The vorticity at which a superconducting disc nucleates in a non-uniform field

The linearized Ginzburg–Landau operator H = (−i∇ − A)² − 6r² acts on the continuum disc r < 1, with ∂ψ/∂r = −2ψ at r = 1. The field is B = −4 + 4r², so A_φ = −2r + r³. Which angular factor e^(imφ) has the lowest level E, and what is E?

Bounds are rounded outwards (lower ones down, upper ones up). Gaps come from the printed numbers.

The enclosed flux is Φ = −2r² + r⁴ quanta, and sector m has the potential (m − Φ)²/r² − 6r². Since −1 ≤ Φ ≤ 0, any m < −1 or m > 0 has a higher potential everywhere than the nearer of those two, and can't be lowest. Put x = r² and write the radial function as r^|m| f(x). For f > 0 obeying the boundary conditions, a sector's lowest level lies within the range of Hf/f (Barta). When its numerator and denominator are expanded in x^j(1 − x)^(n − j), with n the larger degree, Hf/f is a weighted mean of the ratios of their coefficients. Numerical solutions suggest separating the sectors at 1.8.

m = 0: Hf = −4x f″ − 4f′ − (2x + 4x² − x³)f, with f′(1) = −f(1).
  f = 7 − 2x − x², f′ = −2 − 2x,
  Hf/f = (8 + 2x − 24x² + 17x³ + 2x⁴ − x⁵)/(7 − 2x − x²).
The ratios are 8/7 ≈ 1.14, 42/33 ≈ 1.27, 64/61 ≈ 1.05, 37/55 ≈ 0.67, 12/24 ≈ 0.50, 4/4 ≈ 1.00, all below 1.8.

m = −1: Hf = −4x f″ − 8f′ − (4 + 4x² − x³)f, with f′(1) = −(3/2)f(1).
  f = 11 − 8x + x², f′ = −8 + 2x,
  Hf/f = (20 + 8x − 48x² + 43x³ − 12x⁴ + x⁵)/(11 − 8x + x²).
The ratios are 20/11 ≈ 1.82, 108/47 ≈ 2.30, 184/79 ≈ 2.33, 147/65 ≈ 2.26, 62/26 ≈ 2.38, 12/4 ≈ 3.00, all above 1.8.

So the ground state has m = 0. Polynomials fitted to flatten Hf/f about the numerical energies, checked exactly, for it and for m = −1, which lies about 1.36 higher:
degree | E ≥ | E ≤ | m = −1 level ≥ | ≤ | E's gap/splitting | seconds
3 | 0.86 | 1.10 | 2.23 | 2.44 | 0.18 | 0.01
4 | 0.9860 | 0.9891 | 2.334 | 2.363 | 0.0023 | 0.009
6 | 0.98752 | 0.98768 | 2.34866 | 2.34881 | 1.2e-4 | 0.02
8 | 0.98759984 | 0.98760061 | 2.3487346 | 2.3487360 | 5.7e-7 | 0.03

The candidate sectors' lowest levels are about 2.349 (m = −1) and 0.988 (m = 0).

The lowest sector as B is scaled:
factor | m | lower | upper
0.3 | 0 | 0.2105 | 0.2106
0.55 | 0 | 0.3930 | 0.3931
0.85 | 0 | 0.7519 | 0.7520
1 | 0 | 0.9875 | 0.9877
1.1 | 0 | 1.1652 | 1.1653